Second-order bounds on the π population of C2 in phenothiazine

Phenothiazine, C₁₂H₉NS, has the SMILES c1ccc2c(c1)Nc1ccccc1S2, whose order numbers its heavy atoms. It is held planar, with these (y, z) in Å and their images under y → −y: C1 (3.67, −0.70), C2 (3.80, 0.69), C3 (2.65, 1.48), C4 (1.37, 0.91), C5 (1.25, −0.49), C6 (2.40, −1.28), N7 (0, −1.11), S14 (0, 1.99). Hydrogens lie on the outer bisectors, with C–H = 1.09 Å and N–H = 1.01 Å. Ĥ is the Coulomb Hamiltonian of 14 of its 16 valence π electrons (90 electrons in all are frozen) in 10 orbitals: π₂² π₃² π₄² π₅² π₆² π₇² π₈² of Hartree–Fock (RHF) in 6-31G, and the lowest 3 of the 6 virtual π combinations closest to the STO-3G space. Its rounded integrals define a finite-basis problem, not the continuum one. Energies are in Eh, with totals counted from E(RHF) = −911.394 Eh. The Fock levels are π₂ −0.517 (10% each on C13 and C4), π₃ −0.477 (32% on N7), π₄ −0.431 (32% on S14), π₅ −0.354 (16% each on C13 and C4), π₆ −0.350 (17% each on C11 and C2), π₇ −0.309 (15% each on C6 and C9), π₈ −0.249 (24% on S14), π₉ 0.200, π₁₀ 0.218 (17% each on C12 and C3) and π₁₁ 0.227 (14% each on C12 and C3). Percentages are uncertified weights of orbitals on atoms and, below, of vectors in excitations i → a of the RHF determinant (only the largest are listed).

ψ is the lowest of 2500 ¹A₁ states (in C₂v), and A is the π population of C2, the number of electrons in its atomic orbital, averaged over its C₂v images. Operators are projected on these states. Atomic orbitals are the valence STO-3G functions, projected on all valence π orbitals, inactive ones included, and Löwdin-orthogonalized. Enclose ⟨A⟩ in ψ with a width quadratic in the error of the trial states φ: the normalized Møller–Plesset wavefunctions through a given order. A sharp floor under the second level may be used. Bounds are rounded outwards. Widths are taken from the printed bounds; other table entries, intermediate steps and diagnostics use unrounded values.

As exceptions, shares of the width and ratios quoted in the text come from the printed numbers. The bound s on the sine of φ's angle to ψ is rounded up.

The one-electron matrix of A has the rounded eigenvalues 0 (×8), 0.263, 0.398, and the frozen electrons add 0.018. Filling the unrounded ones from either end with 7 pairs gives A₋ = 0.01 ≤ A ≤ A₊ = 1.34. The second ¹A₁ level (64% π₈ → π₁₁), rounded down, is β = 0.251. A verified Cholesky factorization of Ĥ − β plus a rank-one term proves that only ψ lies below it (this step needs the whole matrix, and is not timed below). Let E and a be the means in φ, r = (Ĥ − E)φ, σ = ‖r‖ and f = (A − a)φ. By Temple and Eckart, the sine of φ's angle to ψ is at most s = σ/√(σ² + (β − E)²).

For x ⊥ φ, subtracting [Ĥ, |x⟩⟨φ| − |φ⟩⟨x|] from A leaves ⟨A⟩ unchanged since ψ is an eigenstate (the hypervirial theorem). In φ, the mean becomes a′ = a − 2⟨r, x⟩ and the spread ρ = ‖f − Kx‖, where K is Ĥ − E projected off φ. Splitting ψ along and across φ then puts ⟨A⟩ between a′ ∓ 2sρ + s²(A∓ − a′ ∓ 2σ‖x‖), and solving Kx ≈ f removes the term linear in s.

Order 3 has E = −0.0464 and σ = 0.01295, so s = 0.01295/√(0.01295² + 0.2974²) ≈ 0.044. It has a = 1.03669, ‖f‖ = 0.2659 and ⟨r, f⟩ = −0.000161. On f, K has mean 0.48222 and root mean square 0.50206, so the best multiple is x = (0.48222/0.50206²) f = 1.91 f, with ρ = 0.2659×√(1 − (0.48222/0.50206)²) ≈ 0.0740. With x minimizing ρ among m vectors f, Kf, …:
m | ms | ρ | ‖x‖ | a′ | 2sρ | lower | upper
0 | – | 0.266 | 0 | 1.03669 | 0.0231 | 1.011 | 1.061
1 | 16 | 0.0740 | 0.509 | 1.03731 | 0.00644 | 1.028 | 1.045
2 | 33 | 0.0215 | 0.583 | 1.03753 | 0.00187 | 1.0336 | 1.0400
4 | 54 | 0.00529 | 0.594 | 1.03753 | 0.000460 | 1.0350 | 1.0386
8 | 82 | 0.000417 | 0.596 | 1.03748 | 3.62×10⁻⁵ | 1.0354 | 1.0382
16 | 120 | 4.41×10⁻⁶ | 0.596 | 1.03748 | 3.84×10⁻⁷ | 1.0355 | 1.0381

At m = 8 the bounds are 1.03748 − 3.62×10⁻⁵ − 0.00189×(1.027 + 0.015) and 1.03748 + 3.62×10⁻⁵ + 0.00189×(0.303 + 0.015). The two terms in ρ are then 2.6% of the width, against 92% at m = 0. The last x is 46% π₆ → π₉, 22% π₆ → π₁₀ and 12% π₂ → π₉, and its largest contributions to a′ − a are 0.00033 (π₂ → π₉), 0.00018 (π₂ → π₁₀) and −0.00012 (π₆ → π₉).

Diagonalization gives 1.037487, from which these errors are counted. Each row uses the first m within 15% of its best width, and the last column divides its width by 0.00382, the distance from RHF's 1.04131 to the uncertified true 1.03749 (A₋ or A₊ marks a bound no better than that):
φ | dimension | σ | s | error of a | of the last a′ | width at m = 0 | m used | lower | upper | relative width
RHF | 1 | 0.195 | 0.614 | 0.0038 | 0.0021 | 1.0 | 2 | 0.50 | 1.31 | 210
order 1 | 132 | 0.0662 | 0.222 | 0.0019 | −0.00010 | 0.31 | 4 | 0.979 | 1.060 | 21
order 2 | 1514 | 0.0286 | 0.0959 | −0.00060 | −2.9×10⁻⁵ | 0.13 | 8 | 1.027 | 1.041 | 3.7
order 3 | 2500 | 0.0129 | 0.0435 | −0.00079 | −5.2×10⁻⁶ | 0.050 | 8 | 1.0354 | 1.0382 | 0.73
order 4 | 2500 | 0.00595 | 0.0200 | −0.00052 | −9.6×10⁻⁷ | 0.023 | 8 | 1.03705 | 1.03763 | 0.15
order 6 | 2500 | 0.00124 | 0.00417 | −0.00013 | −4.2×10⁻⁸ | 0.0045 | 16 | 1.037469 | 1.037493 | 0.0063

From order 1 to order 6, s falls 53-fold, the plain width 69-fold and the corrected one 3400-fold. The RHF value, 1.0413122, is first excluded by order 2, and order 6 proves that correlation in this space lowers ⟨A⟩ by 0.003819 to 0.003844. Of the uncertified shift, −0.00382, changes of occupation (chiefly π₅ −0.036, π₇ −0.030, π₉ +0.034, π₁₀ +0.043 and π₁₁ +0.044) supply −0.00239. The other −0.00143 is off-diagonal, A_pq times the density matrix, with its largest terms from π₆–π₉ (2×0.132×(−0.00910) ≈ −0.0024), π₂–π₉ (2×0.0830×0.00886 ≈ 0.0015) and π₄–π₈ (2×0.0783×(−0.00905) ≈ −0.0014).